Randomly frozen atoms in a harmonic square lattice with diagonals: the zero-point energy

Atoms of mass 1 on the infinite square lattice with diagonals (both diagonals of every square are bonds) have one displacement x each. A site has 4 side bonds and 4 diagonal bonds. A bond costs ½K(x_i − x_j)², with K = 1 (side) and 1 (diagonal). Independently, with probability 1/4, each atom is frozen in place.
Bound the quantum ground-state energy per atom, e, with ħ = 1.

Bounds and ranges, including those in percent, are rounded outwards (lower ends down, upper ends up). Gaps and other percentages come from the printed bounds.

Let ξ = 1 or 0 be the factor on an atom's inverse mass, so that ξ_k = ⟨ξᵏ⟩ = 3/4 for every k ≥ 1. With D the force-constant matrix in mass-weighted coordinates, e = ½ tr √D per atom. This is 1.379283 to 1.379302 if every ξ = 1, and 0 if every ξ = 0. It is jointly concave in the ξ's and, as a trace norm, jointly convex in their square roots. By Jensen's inequality, the uniform crystal with ξ = 3/4 gives e ≤ 1.195, and that with ξ = 9/16 = ⟨√ξ⟩² gives e ≥ 1.034. The latter is also the energy of two pure domains, up to rounding.

At most μ₀ = 3/4 mode per atom can have ω > 0. The moments μ_k = tr Dᵏ per atom are sums over closed walks on the atoms. Staying has the weight 8/m, and stepping along a bond −K/m. Using one atom j times brings a factor ξ_j:
μ₁ = 8ξ₁ = 6
μ₂ = 64ξ₂ + 8ξ₁² = 105/2
μ₃ = 512ξ₃ + 192ξ₁ξ₂ − 24ξ₁³ = 3855/8
μ₄ = 4096ξ₄ + 2048ξ₁ξ₃ + 1032ξ₂² − 656ξ₁²ξ₂ + 96ξ₁⁴ = 36465/8
μ₅ = 32768ξ₅ + 20480ξ₁ξ₄ + 20800ξ₂ξ₃ − 5440ξ₁²ξ₃ − 5560ξ₁ξ₂² + 3120ξ₁³ξ₂ − 360ξ₁⁵ = 5639313/128

Now 2e sums ω over the modes, and μ_k sums ω²ᵏ. By Hölder's inequality, e ≤ ½√(μ₀μ₁) ≤ 1.0607 and e ≥ ½√(μ₁³/μ₂) ≥ 1.0141. Polynomials that are nonnegative for ω ≥ 0 and have no odd power beyond ω, summed over the modes, do better:
(ω − 2)²(ω − 3)²(ω² + 10ω + 31) = ω⁶ − 32ω⁴ + 583ω² − 1500ω + 1116 ≥ 0, so 3000e ≤ 1116μ₀ + 583μ₁ − 32μ₂ + μ₃, or e ≤ 1.0457.
ω(ω − 3)⁴(ω³ + 12ω² + 52.2ω + 86.4) = ω⁸ − 37.8ω⁶ + 567ω⁴ − 5103ω² + 6998.4ω ≥ 0, so 13996.8e ≥ 5103μ₁ − 567μ₂ + 37.8μ₃ − μ₄, or e ≥ 1.0364.

Such polynomials with n double roots need the moments up to μ_2n, and the best roots are Gauss nodes. The moments are exact, from an expansion in the fluctuations of ξ with the listed number of terms.
n | μ_2n/μ_(2n−1) | terms | e ≥ | e ≤ | gap/upper bound | seconds from n − 1 to n
2 | 9.46 | 654 | 1.0393 | 1.0455 | 0.59% | 0.004
3 | 9.83 | 6184 | 1.04323 | 1.04447 | 0.12% | 0.01
4 | 10.1 | 51586 | 1.044032 | 1.044321 | 0.028% | 0.08
5 | 10.3 | 405888 | 1.044219 | 1.044297 | 0.0075% | 0.8
6 | 10.5 | 3107324 | 1.044269 | 1.044292 | 0.0022% | 7
In all, 1.044269 ≤ e ≤ 1.044292.

The random mixture lies 0.946% to 0.951% above two pure domains. At other probabilities, with n = 5:
probability | μ₁ | μ₂ | e ≥ | e ≤ | excess over domains
0.1 | 7.2 | 64.08 | 1.24653 | 1.24701 | 0.41% to 0.46%
0.5 | 4 | 34 | 0.700600 | 0.700604 | 1.587% to 1.590%
0.75 | 2 | 16.5 | 0.352062 | 0.352063 | 2.098% to 2.101%
0.9 | 0.8 | 6.48 | 0.141193 | 0.141194 | 2.365% to 2.368%